Onsager's lower bound for La⁶⁺

La⁶⁺ (antimony-like lanthanum) has 51 electrons and a fixed nucleus, with H = Σᵢ(−½∇ᵢ² − 57/rᵢ) + W (continuum, nonrelativistic, atomic units), where W sums 1/rᵢⱼ over 1275 pairs. Bound its lowest energy E by replacing W with a one-electron potential.

Bounds are rounded outwards (lower ones down, upper ones up). Gaps and percentages come from the printed numbers.

The Hartree–Fock determinant [Kr] 4d¹⁰ 5s² 5p³ ⁴S° gives E ≤ −8213. Its repulsion, 2888, is a spherical Hartree energy of 3080 less X = 192 for exchange and self-interaction. Dropping W leaves hydrogenic shells with 2, 8, 18 and 23 electrons, so E ≥ −57²(2/2 + 8/8 + 18/18 + 23/32) ≥ −12083.

Smear each electron into a unit cloud ∝ exp(−|x − xᵢ|²/s²). By Newton's theorem two clouds repel by at most 1/rᵢⱼ, and the 51 clouds minus any screening charge σ have positive Coulomb energy, a square that we drop. If σ is a sum of Gaussians with charges q and radii a,

W ≥ Σᵢu(rᵢ) − D,  u(r) = Σq erf(r/√(a² + s²))/r − 1/(√(2π)s),  D = ΣΣqq′/√(π(a² + a′²)).

The electrons are now independent, so E is at least the sum of the 51 lowest levels of −½∇² − 57/r + u, less D. One Gaussian, with q = 39.3, a = 0.23 and s = 0.075, makes u = 39.3 erf(r/√0.058525)/r − 1/(0.075√(2π)) and D = 39.3²/(0.23√(2π)) ≤ 2678.97. Sturm counts bound the levels from below, per electron: 1s² −1447.47, 2s² −240.66, 2p⁶ −237.26, 3s² −54.10, 3p⁶ −49.70, 3d¹⁰ −39.55, 4s² −24.14, 4p⁶ −22.49, 4d¹⁰ −19.24, 5s² −15.61, 4f³ −15.26, so E ≥ −6054.34 − 2678.97 ≥ −8734.

Mean radii run from 0.027 to 1.7, so let each electron take, at each r, the allowed s that makes u largest. Each row refits the parameters (the first four rows start from the later ones), and its gap is measured from −8213.

Gaussians in σ | total charge | allowed widths | E ≥ | gap | gap/X | seconds
1 | 39.3 | 0.075 | −8734 | 521 | 2.71 | 0.7
5 | 50.96 | 0.063 | −8584 | 371 | 1.93 | 0.7
5 | 50.9 | 0.039, 0.13 | −8464 | 251 | 1.31 | 0.9
5 | 50.98 | 0.031, 0.074, 0.21 | −8427 | 214 | 1.11 | 1
1 | 39.3 | all | −8619 | 406 | 2.11 | 0.4
2 | 47.3 | all | −8425 | 212 | 1.10 | 0.5
3 | 49.7 | all | −8399 | 186 | 0.969 | 1
4 | 50.2 | all | −8396 | 183 | 0.953 | 3
5 | 50.8 | all | −8396 | 183 | 0.953 | 3

Of the first row's gap, more Gaussians alone remove 29%, free widths alone 22%, and both 65%.

With the single width 0.063, (q, a) = (0.86, 0.071), (5.3, 0.082), (17.3, 0.19), (20.4, 0.57), (7.1, 1.3) gives D ≤ 2873.76 and, per electron, the lower bounds 1s² −1421.64, 2s² −229.12, 2p⁶ −222.34, 3s² −53.49, 3p⁶ −48.95, 3d¹⁰ −38.60, 4s² −16.86, 4p⁶ −15.11, 4d¹⁰ −11.73, 5s² −9.42, 5p³ −8.91, so E ≥ −5709.49 − 2873.76 ≥ −8584.

The last row's (q, a) = (1.6, 0.025), (5.9, 0.073), (16.2, 0.2), (18.2, 0.54), (8.9, 1.1) gives D ≤ 3041.65 (the unrounded sum of self-energies near 40.9, 190, 523, 245, 28.7 and cross terms near 138, 145, 60.8, 14.6, 507, 222, 53.7, 578, 146, 149). At a few radii, with one term for each Gaussian and the smeared electron's self-energy last, adding the terms as rounded:

r | best s | u(r) | screened charge 57 − ru
0.02 | 0.019 | 51 + 86 + 91 + 38 + 9 − 21 = 254 | 51.9
0.05 | 0.028 | 30.1 + 74.8 + 88.7 + 37.9 + 9.1 − 14.2 = 226.4 | 45.7
0.1 | 0.044 | 15.9 + 53.3 + 82.6 + 37.5 + 9.1 − 9.1 = 189.3 | 38.1
0.2 | 0.073 | 8.0 + 29.3 + 66.1 + 36.1 + 9.0 − 5.5 = 143.0 | 28.4
0.5 | 0.17 | 3.20 + 11.80 + 32.17 + 28.70 + 8.45 − 2.35 = 81.97 | 16.0
1 | 0.34 | 1.60 + 5.90 + 16.19 + 17.71 + 6.95 − 1.17 = 47.18 | 9.8
2 | 0.78 | 0.80 + 2.95 + 8.10 + 9.07 + 4.29 − 0.51 = 24.70 | 7.6

Its lowest levels, beside those of the bare nucleus:

subshell | electrons | −57²/2n² | level ≥ | running sum
1s | 2 | −1625 | −1377.21 | −2754.42
2s | 2 | −406 | −218.67 | −3191.76
2p | 6 | −406 | −207.90 | −4439.16
3s | 2 | −181 | −49.97 | −4539.10
3p | 6 | −181 | −45.15 | −4810.00
3d | 10 | −181 | −35.95 | −5169.50
4s | 2 | −102 | −12.64 | −5194.78
4p | 6 | −102 | −10.80 | −5259.58
4d | 10 | −102 | −7.49 | −5334.48
5s | 2 | −65.0 | −4.13 | −5342.74
5p | 3 | −65.0 | −3.54 | −5353.36

So E ≥ −5353.36 − 3041.65 ≥ −8396, and the gap of 183 is 2.2% of the upper bound's size and 6.3% of the repulsion. Deleting each Gaussian in turn, without refitting, costs 45, 277, 791, 339 and 38.

Evaluating each step in the determinant splits the gap (uncertified):

source | first row | last row
smearing | 217 | 79
square: clouds about their mean | 152 | 101
square: that mean minus σ | 130 | 1
the rest: orbital relaxation, mesh and rounding | 22 | 2

The hole energy, u minus the potential of σ, stands in for exchange. Per electron:

orbital | ⟨r⟩ | s there | exchange | hole energy | ratio
1s | 0.027 | 0.021 | −19.8 | −30.1 | 1.5
2s | 0.11 | 0.047 | −7.88 | −13.8 | 1.8
2p | 0.097 | 0.043 | −7.78 | −15.3 | 2.0
3s | 0.30 | 0.10 | −3.73 | −6.76 | 1.8
3p | 0.29 | 0.098 | −3.58 | −7.05 | 2.0
3d | 0.26 | 0.089 | −3.36 | −7.34 | 2.2
4s | 0.68 | 0.22 | −1.73 | −3.18 | 1.8
4p | 0.70 | 0.23 | −1.57 | −3.12 | 2.0
4d | 0.76 | 0.25 | −1.24 | −2.88 | 2.3
5s | 1.5 | 0.55 | −0.523 | −1.25 | 2.4
5p | 1.7 | 0.64 | −0.505 | −1.15 | 2.3

Summed over the determinant's electrons, hole energies overshoot exchange by 21, 57, 67, 29 and 3.4 in shells n = 1, 2, 3, 4 and 5. The gap is 55 times the 5p orbital's binding energy, 3.31, far too coarse for ionization energies.